Which solvable potential comes closest to a hollow exponential well?

In the continuum in three dimensions, H = −∇² + V(r) (ħ = 1, mass ½), with V(r) = −2r e^(−r). With n radial nodes, bound the level (n = 0, ℓ = 0) by pointwise comparison with solvable potentials. Errors, in brackets, are relative to the binding energy.

Bounds are rounded outwards (lower ones down, upper ones up). Errors and the gap come from the printed numbers.

Let U be V plus the centrifugal term. If U − W ≥ c everywhere, min–max puts each level above c plus W's level, and U − W ≤ c puts it below. Each c is proved in interval arithmetic, for rounded parameters. Only some of the forms tried are listed. On each side the last is the best, leaving aside any that barely improves on a simpler one. Errors are measured from the middle of the node count's interval.

For n = 0, ℓ = 0, U = −2r e^(−r), and a validated node count gives −0.14886 < E < −0.14885.
- The Pöschl–Teller form, W = α²s(s − 1)/sinh²(αr) − α²b(b + 1) sech²(αr), has the level −α²(b − s − 2n)² if b > s + 2n. With α = 0.39, s = 1 and b = 2.04: W = −0.94326336 sech²(0.39r) and U − W ≥ −0.0003, tightest at r ≈ 2.1 and ∞. Adding −(0.39·1.04)² ≈ −0.1645 gives E ≥ −0.165 (11%).
- The Kratzer form, W = s(s − 1)/r² − b/r, has the level −b²/(2n + 2s)². With s = 1.79 and b = 2.52: W = 1.4141/r² − 2.52/r and U − W ≤ 0.3954, tightest at r ≈ 1.2 and 3.9. Adding −(2.52/3.58)² ≈ −0.4955 gives E ≤ −0.100 (33%).
- Pöschl–Teller, with α = 0.4, s = 1.13 and b = 2.08: W = 0.023504/sinh²(0.4r) − 1.025024 sech²(0.4r) and U − W ≤ 0.00371, tightest at r ≈ 1.2 and 3.4. Adding −(0.4·0.95)² ≈ −0.14440 gives E ≤ −0.1406 (5.5%).
The gap is 16%. This is how far the two best curves lie from U:
r | 0.75 | 1.6 | 2.8 | 4.7 | 7.3
probability inside r | 2% | 16% | 50% | 85% | 98%
Pöschl–Teller, below | 0.1587 | 0.0081 | 0.0029 | 0.0066 | 0.0031
Pöschl–Teller, above | 0.0277 | 0.0020 | 0.0002 | 0.0003 | 0.0020